Grand potential of free fermions on a two-dimensional net with coordination 5 at T = 1/2

The infinite net has sites A, B, C and D in each cell (r₁,r₂). The bonds are A–B, A–C, A–C(0,−1), A–D, A–D(0,−1), B–C(1,0), B–C(1,−1), B–D, B–D(0,−1), C–D and their translates, where a bare letter means cell 0. Spinless fermions hop with the one-particle matrix h, whose elements are −1 on every bond, with site energies 2 on A, D and 0 on B, C measured from the chemical potential. With Boltzmann's constant 1, bound W = 1/2 − T ln 2 − Ω, where Ω is the grand potential per site.

Bounds are rounded outwards (lower ones down, upper ones up), and the gaps between them come from the printed numbers.

Over h's eigenvalues ε, Ω = ⟨ε⟩/2 − T⟨ln 2cosh(ε/2T)⟩. So W is the mean of g(x) = (1/2) ln cosh(√x) over the spectrum of x = h². As a sum of T ln(1 + x/ν²) over Matsubara frequencies ν, g has derivatives of alternating sign. The absolute entries of h map the site weights (3, 2, 2, 3) to (18, 13, 13, 18), at most 13/2 times as much, so x ≤ 169/4.

Summing the squares in a row of hᵏ gives the diagonal of h²ᵏ.
At A and D, h²: 2² + 5×1² = 9; h⁴: 9² + 5×2² + 8×1² = 109; h⁶: 24² + 2×15² + 2×12² + 7² + 2×6² + 6×3² + 3×2² + 16×1² = 1517; h⁸: 109² + 2×46² + 2×40² + 32² + 2×20² + 2×18² + 2×14² + 2×12² + 3×8² + 6×6² + 7×4² + 12×2² + 8×1² = 23041.
At B and C, h²: 5×1² = 5; h⁴: 5² + 5×2² + 8×1² = 53; h⁶: 2×12² + 2×11² + 7² + 2×4² + 4×3² + 6×2² + 10×1² = 681; h⁸: 53² + 32² + 2×30² + 2×26² + 2×20² + 2×18² + 2×14² + 2×12² + 8² + 8×6² + 9×4² + 8×2² + 8×1² = 9649.

For k = 0, 1, …, the moments mₖ = ⟨xᵏ⟩ begin 1, 7, 81, 1099, 16345, 257607, 4218993, 70972447. The means of (169/4 − x)xᵏ begin 141/4, 859/4, 9293/4, 120351/4, 1731877/4, 26659611/4.

A Gauss, Radau or Lobatto rule replaces the spectrum by a few weighted nodes with the same moments up to order K, fixing none, one or both ends of x's range as nodes. The others are the roots of a polynomial that is orthogonal under the weight which vanishes at those ends. The rule integrates a Hermite interpolant of g, whose remainder has one sign, so rules with a node at 0 give lower bounds and the others upper bounds.
K = 1: Lobatto gives (141/169) g(0) + (28/169) g(169/4), so W ≥ 0.481.
   Gauss gives g(7), so W ≤ 0.979.
K = 2: Radau gives (32/81) g(0) + (49/81) g(81/7), so W ≥ 0.819.
   Radau gives 0.9749 g(859/141) + 0.02511 g(169/4) ≈ 0.869 + 0.073, so W ≤ 0.942.
K = 3: Lobatto gives 0.3645 g(0) + 0.63154 g(9293/859) + 0.003969 g(169/4) ≈ 0 + 0.8202 + 0.0115, so W ≥ 0.831.
   Gauss, from the roots of 8x² − 133x + 283, gives 0.61301 g(2.5054) + 0.3870 g(14.12) ≈ 0.2854 + 0.5931, so W ≤ 0.879.
K = 4: Radau, from the roots of 283x² − 6349x + 29036, gives 0.25885 g(0) + 0.50687 g(6.398) + 0.23428 g(16.037) ≈ 0 + 0.4670 + 0.3879, so W ≥ 0.854.
   Radau, from the roots of 143108x² − 2246701x + 4255415, gives 0.57710 g(2.2033) + 0.42217 g(13.496) + 0.0007298 g(169/4) ≈ 0.2428 + 0.6293 + 0.0021, so W ≤ 0.875.
K = 5: Lobatto, from the roots of 851083x² − 18463025x + 80498488, gives 0.2499 g(0) + 0.493597 g(6.04375) + 0.25641 g(15.650) + 9.600×10⁻⁵ g(169/4) ≈ 0 + 0.43746 + 0.41836 + 0.00028, so W ≥ 0.8561.
   Gauss, from the roots of 1879x³ − 49497x² + 314853x − 259735, gives 0.3885 g(0.9664) + 0.4396 g(8.452) + 0.1719 g(16.92) ≈ 0.0818 + 0.4873 + 0.2940, so W ≤ 0.8631.

Gaps are relative to the last row's midpoint, W ≈ 0.860, and some odd K are skipped.
K | W ≥ | W ≤ | gap/W
6 | 0.8592 | 0.8625 | 0.38%
7 | 0.8594 | 0.8609 | 0.17%
8 | 0.86022 | 0.86081 | 0.069%
10 | 0.86041 | 0.86054 | 0.015%
12 | 0.860442 | 0.860468 | 0.0030%
14 | 0.8604500 | 0.8604553 | 0.00062%
16 | 0.8604516 | 0.8604529 | 0.00015%
17 | 0.86045176 | 0.86045231 | 6.4×10⁻⁵%
These rules and 20 exact moments took 0.2 s. The high-temperature series begins 7/4 − 27/8 + 1099/90 − 7939/144 ≈ −44.55, with growing terms. Over a range of T, K = 8 gives:
T | W ≥ | W ≤
2 | 0.394127 | 0.394128
1 | 0.639935 | 0.639940
1/2 | 0.86022 | 0.86081
1/4 | 0.9978 | 1.0042
1/8 | 1.069 | 1.087

Now reverse the hopping's sign on the B–C(1,−1) bonds.
At A and D, h²: 2² + 5×1² = 9; h⁴: 9² + 4×2² + 8×1² = 105; h⁶: 24² + 2×15² + 2×10² + 7² + 2×6² + 2×3² + 20×1² = 1385.
At B and C, h²: 5×1² = 5; h⁴: 5² + 2×2² + 8×1² = 41; h⁶: 2×10² + 3×7² + 5×2² + 14×1² = 381.
The moments become 1, 7, 73, 883, 11897, 173487, …, first differing at m₂. With the same K for both models, it takes K = 4 to prove that this lowers Ω, by W ≥ 0.880 against the old bound, W ≤ 0.875.